Ground state of 5 particles with the Riesz repulsion 1/r² on a ring torus

5 identical classical particles lie on the torus (ρ − 1.5)² + z² = 1 (ρ is the distance from the z axis). Each of the 10 pairs adds v = 1/r², with r the straight-line distance. Enclose the lowest energy E₀ over all configurations.

Bounds are rounded outwards (lower ones down, upper ones up) after allowing for numerical error, which can move even a round value. Gaps come from the printed bounds.

The tangent in r² at r = 3.95 gives v ≥ 0.12818 − 0.0041079r² (rounded outwards). All points lie in a ball of squared radius 6.25, so Σ_pairs r² ≤ 156.25, and E₀ ≥ 0.639. A regular 5-gon at ρ = 2.5 has the distances 2.939, 4.755. Unrounded, they give v = 0.1157771, 0.04422291, so E₀ ≤ 0.800001.

The best of 600 numerical descents (point group D5h), with its particles grouped by place on the meridian, and with distances and energies from the unrounded positions:
particles | ρ | z | azimuths φ (°) | nearest r | Σv within
5 | 2.5 | 0 | 0 72 144 216 288 | 2.939 | 0.800000
The total, verified and rounded up, gives E₀ ≤ 0.800001.

Let K(x, x′) = Σ_m K_m(s, s′) cos m(φ − φ′), s being the place on the meridian. If each K_m is a positive semidefinite form in a few functions of s, then Σ_ij K, with i = j included, is a sum of squares. Subtracting it and sharing the one-body terms among the pairs gives E₀ ≥ 10 min [v − 2K(x, x′) + W(x) + W(x′)] with W = −K(x, x)/4. With functions adapted to the trial configuration above, a semidefinite program picks K at sampled positions, and the minimum is then bounded rigorously on small cells that cover all positions. Its dual, the relaxed optimum, is a pair distribution that no configuration need have. The table gives its (uncertified) particle count and mean z. Gaps are relative to 5a|v′(a)| = 1.16, with a = 2.94 the median nearest distance.
functions for m = 0, 1, … | relaxed optimum | lower bound | gap | seconds
2 1 | 5 at −0.01 | 0.639 | 14% | 4.3
4 1 1 | 5 at ≈0 | 0.7597 | 3.5% | 4.3
4 3 2 1 1 | 5 at ≈0 | 0.799965 | 0.0031% | 5.1

A harmonic costs nothing on a thin ring where its own sum vanishes. On the trial's largest row, the unrounded angles give Σ_ij cos m(φ − φ′) = 0 for m = 1 to 4. Most of the best kernel's gap of 3.6×10⁻⁵ is lost in passing from sampled positions to whole cells.

In all, 0.799965 ≤ E₀ ≤ 0.800001, a gap of 0.0031% against the tangent's 14%.